Weighted cluster bounds for the t–J model on the Lieb ladder at n = 1/2

Spin-½ electrons move on an infinite one-dimensional lattice with sites A, B, C, D and E in each cell, and the operators c are projected so that no site is doubly occupied. Each cell's bonds, with the far end's cell offset in brackets, are of two types:
  α: A–C, B–D, C–A(1), D–B(1)
  β: A–E, B–E
Coordination numbers are 3 for A and B, and 2 for C, D and E.

  H = Σ_bonds [−t T_ij + J(S_i·S_j − (1/4) n_i n_j)],

with T_ij = Σ_σ (c†_iσ c_jσ + h.c.), n_i = n_i↑ + n_i↓ and S_i the spin at i. Here t = 1 and J = 1.5. There are n = 1/2 electrons per site, or 5/2 per cell, and e is the ground-state energy per site. How well do clusters of 2 to 10 sites bound e from below?

Bounds are rounded outwards (lower ones down, upper ones up), and levels are rounded down unless marked “about”. Unless stated otherwise, gaps and percentages come from the printed numbers.

Single bonds. Sharing each site's terms equally among its bonds writes H − μ Σ n_i, with μ = −1.2, as a sum of two-site operators h.
  α, 4 per cell (1 = A, 2 = C): h = −T_12 + 1.5 S_1·S_2 − 0.375 n_1 n_2 + 0.4 n_1 + 0.6 n_2. With N = 0 to 2 electrons the lowest levels are 0, 0.5 − 0.1√101 ≥ −0.5050 and −0.5.
  β, 2 per cell (1 = A, 2 = E): the same h as α.
A cell has ⟨Σ n_i⟩ = 2.5, so e ≥ [4 × (−0.505) + 2 × (−0.505) − 1.2 × 2.5]/5 = −1.2060.

Upper bounds come from trial states. Uncorrelated sites, filled at random, have energy −0.1125. A Fermi sea with one fixed spin direction on each site in a quadrupled cell (a net spin of 0.15 per site, densities that differ by up to 0.71 on equivalent sites) gives e ≤ −0.6738. Matrix-product states of bond dimension 16, 40 and 100 give e ≤ −0.8778, −0.8966 and −0.9015. A gap is the distance from a lower bound to −0.9015, relative to the energy −0.1125 + 0.9015 = 0.7890 gained over the uncorrelated sites.

Anderson's clusters. Averaging a ground state over the lattice's symmetries keeps its energy and gives equivalent terms equal means. The equivalent sites are A ~ B and C ~ D. So if a cluster operator h has the same total coefficient, for each type of term, as one cell of H − μ Σ n_i, then 5e − 2.5μ = ⟨h⟩, which is at least the lowest level λ of h over all sectors of particle number and Sᶻ. Each bound has its own best μ, and a cluster's means refer to a mixture of the lowest states of h with the right density. The table gives the lower bound on e when each total is shared equally, and when the shares are optimized. Sites are named by position, so B1 is site B of cell 1.
row | sites | shape | bonds | largest sector | equal weights | optimized | gap | seconds
(a) | A0 C0 E0 | path | 1α 1β | 6 | −1.1181 | −1.1181 | 27% | <0.1
(b) | A0 B0 C0 E0 | path | 1α 2β | 12 | −1.2039 | −1.1110 | 27% | <0.1
(c) | C0 A1 C1 E1 | star | 2α 1β | 12 | −1.1071 | −1.1071 | 26% | <0.1
(d) | A0 B0 C0 D0 E0 | path | 2α 2β | 30 | −1.0751 | −1.0751 | 22% | <0.1
(e) | C0 A1 B1 C1 E1 | tree | 2α 2β | 30 | −1.1091 | −1.0528 | 19% | 0.1
(f) | C0 D0 A1 B1 C1 E1 | tree | 3α 2β | 90 | −1.0541 | −1.0383 | 17% | 0.2
(g) | A0 C0 A1 B1 C1 E1 | tree | 3α 2β | 90 | −1.0552 | −0.9916 | 11% | 0.2
(h) | C0 D0 A1 B1 C1 D1 E1 | tree | 4α 2β | 210 | −1.0257 | −1.0257 | 16% | 0.1
(i) | A0 C0 A1 B1 C1 E1 A2 | tree | 4α 2β | 210 | −1.0032 | −0.9663 | 8.2% | 0.3
(j) | A0 B0 C0 D0 E0 A1 B1 E1 | 8-ring | 4α 4β | 560 | −1.0140 | −1.0140 | 14% | 0.1
(k) | A0 C0 D0 A1 B1 C1 D1 E1 | tree | 5α 2β | 560 | −1.0488 | −0.9893 | 11% | 1
(l) | A0 B0 C0 D0 E0 A1 B1 C1 E1 | 8-ring, one dangling site | 5α 4β | 1680 | −1.0010 | −0.9686 | 8.5% | 2
(m) | A0 B0 C0 D0 A1 B1 C1 D1 E1 | tree | 6α 2β | 1680 | −1.0268 | −0.9824 | 10% | 0.9
(n) | A0 B0 C0 D0 E0 A1 B1 C1 D1 E1 | 8-ring, two dangling sites | 6α 4β | 4200 | −0.9939 | −0.9653 | 8.1% | 6
With equal weights (b), (e), (j), (k) and (m) each lose to some smaller cluster. Optimized, (g) with 6 sites beats every equal-weight row. At equal size, optimized (k) beats (j) despite having fewer bonds.

Number the sites as listed, from 1. Row (b) has bonds α 13, β 14 24. Its optimized weights, at μ = −1.38, round to
  h = −4 T_13 − 1.67 T_14 − 0.33 T_24 + 6 S_1·S_3 + 1.32 S_1·S_4 + 1.68 S_2·S_4 − 1.5 n_1 n_3 − 0.64 n_1 n_4 − 0.11 n_2 n_4 + 2.61 n_1 + 0.15 n_2 + 2.76 n_3 + 1.38 n_4.
With 0, 1, 2, … electrons the lowest levels are about 0.00, −1.80, −2.105, −2.107, −1.16. The proved minimum gives e ≥ [−2.1070 − 1.38 × 2.5]/5 = −1.1114. A separate certificate, not shown, has less rounded coefficients, and its own minimum over all particle numbers gives −1.1110.

Row (f) has bonds α 13 24 35, β 36 46. Its optimized weights, at μ = −1.44, round to
  h = −2.92(T_13 + T_35)/2 − 1.08 T_24 − 1.12 T_36 − 0.88 T_46 + 3.47(S_1·S_3 + S_3·S_5)/2 + 2.53 S_2·S_4 + 1.45 S_3·S_6 + 1.55 S_4·S_6 − 1.18(n_1 n_3 + n_3 n_5)/2 − 0.32 n_2 n_4 − 0.34 n_3 n_6 − 0.41 n_4 n_6 + 1.6 n_3 + 1.28 n_4 + 1.75(n_1 + n_5)/2 + 1.13 n_2 + 1.44 n_6.
The levels are about 0.00, −1.12, −1.593, −1.591, −1.591, −0.47, 0.81. The proved minimum gives e ≥ [−1.5932 − 1.44 × 2.5]/5 ≥ −1.0387. A separate certificate with less rounded coefficients gives −1.0383.

Row (g) has bonds α 12 23 35, β 36 46. Its optimized weights, at μ = −1.05, round to
  h = −1.11 T_12 − 1.93 T_23 − 0.96 T_35 − 1.41 T_36 − 0.59 T_46 + 2.3 S_1·S_2 + 3.05 S_2·S_3 + 0.65 S_3·S_5 + 1.7 S_3·S_6 + 1.3 S_4·S_6 − 0.58 n_1 n_2 − 0.63 n_2 n_3 − 0.29 n_3 n_5 − 0.41 n_3 n_6 − 0.34 n_4 n_6 + 0.6 n_1 + 1.12 n_3 + 0.38 n_4 + 2.2 n_2 − 0.1 n_5 + 1.05 n_6.
The levels are about 0.00, −1.53, −2.329, −2.334, −2.338, −2.295, −1.22. The proved minimum gives e ≥ [−2.3376 − 1.05 × 2.5]/5 ≥ −0.9926. A separate certificate with less rounded coefficients gives −0.9916.

Row (i) has bonds α 12 23 35 57, β 36 46. In its certificate, at μ = −1.11, h is the sum over rows of the coefficient times the average of the operators.
operators | equal share | mean at equal shares (uncertified) | optimized coefficient, rounded
T_ij on α bonds, total −4:
  T_12, T_57 | 1/2 | 0.77 | −1.2
  T_23, T_35 | 1/2 | 0.48 | −2.8
T_ij on β bonds, total −2:
  T_36 | 1/2 | 0.48 | −1.4
  T_46 | 1/2 | 0.77 | −0.6
S_i·S_j on α bonds, total 6:
  S_1·S_2, S_5·S_7 | 1/2 | −0.05 | 2.71
  S_2·S_3, S_3·S_5 | 1/2 | −0.14 | 3.29
n_i n_j on α bonds, total −1.5:
  n_1 n_2, n_5 n_7 | 1/2 | 0.09 | −0.6
  n_2 n_3, n_3 n_5 | 1/2 | 0.28 | −0.9
S_i·S_j on β bonds, total 3:
  S_3·S_6 | 1/2 | −0.14 | 1.65
  S_4·S_6 | 1/2 | −0.05 | 1.35
n_i n_j on β bonds, total −0.75:
  n_3 n_6 | 1/2 | 0.28 | −0.45
  n_4 n_6 | 1/2 | 0.09 | −0.3
n_i on A and B, total 2.22:
  n_1, n_7 | 1/2 | 0.50 | 0.75
  n_3 | 1/4 | 0.68 | 1.1
  n_4 | 1/4 | 0.50 | 0.37
The terms that leave no choice add 2.22(n_2 + n_5)/2 + 1.11 n_6.
The levels are about 0.00, −1.42, −2.058, −2.058, −2.056, −2.046, −2.036, −0.82. The proved minimum gives e ≥ [−2.0582 − 1.11 × 2.5]/5 ≥ −0.9667. A separate certificate with less rounded coefficients gives −0.9663. Equal weights let ⟨T_46⟩ exceed ⟨T_36⟩ by 0.29, and the optimum brings both to about 0.58.

Reweighting (i) gains 0.0369, or 36% of its gap at equal weights. By the unrounded bounds of separate runs, reweighting only T_ij gives 83% of that gain, only n_i n_j gives 66%, only S_i·S_j gives 30% and only n_i gives 23%. Reweighting all but T_ij gives 88%, all but n_i n_j gives over 99%, all but S_i·S_j gives 98% and all but n_i gives 98%.

The gap 0.0648 of (i) splits among the terms of H by the difference of their uncertified means:
term | coefficient per site | mean in the bound | in the best trial state | part of the gap
T_ij on α bonds | −0.8 | 0.5847 | 0.5369 | 0.038
T_ij on β bonds | −0.4 | 0.5847 | 0.5200 | 0.026
S_i·S_j on α bonds | 1.2 | −0.0985 | −0.1025 | −0.005
n_i n_j on α bonds | −0.3 | 0.1941 | 0.2167 | −0.007
S_i·S_j on β bonds | 0.6 | −0.0985 | −0.0793 | 0.012
n_i n_j on β bonds | −0.15 | 0.1941 | 0.1900 | 0.001

Result: −0.9653 ≤ e ≤ −0.9015, a gap of 8.1%. The lower bound comes from row (n), by a separate certificate that is not shown. The best mean-field energy found, −0.6738, is too high by 0.2277 to 0.2915.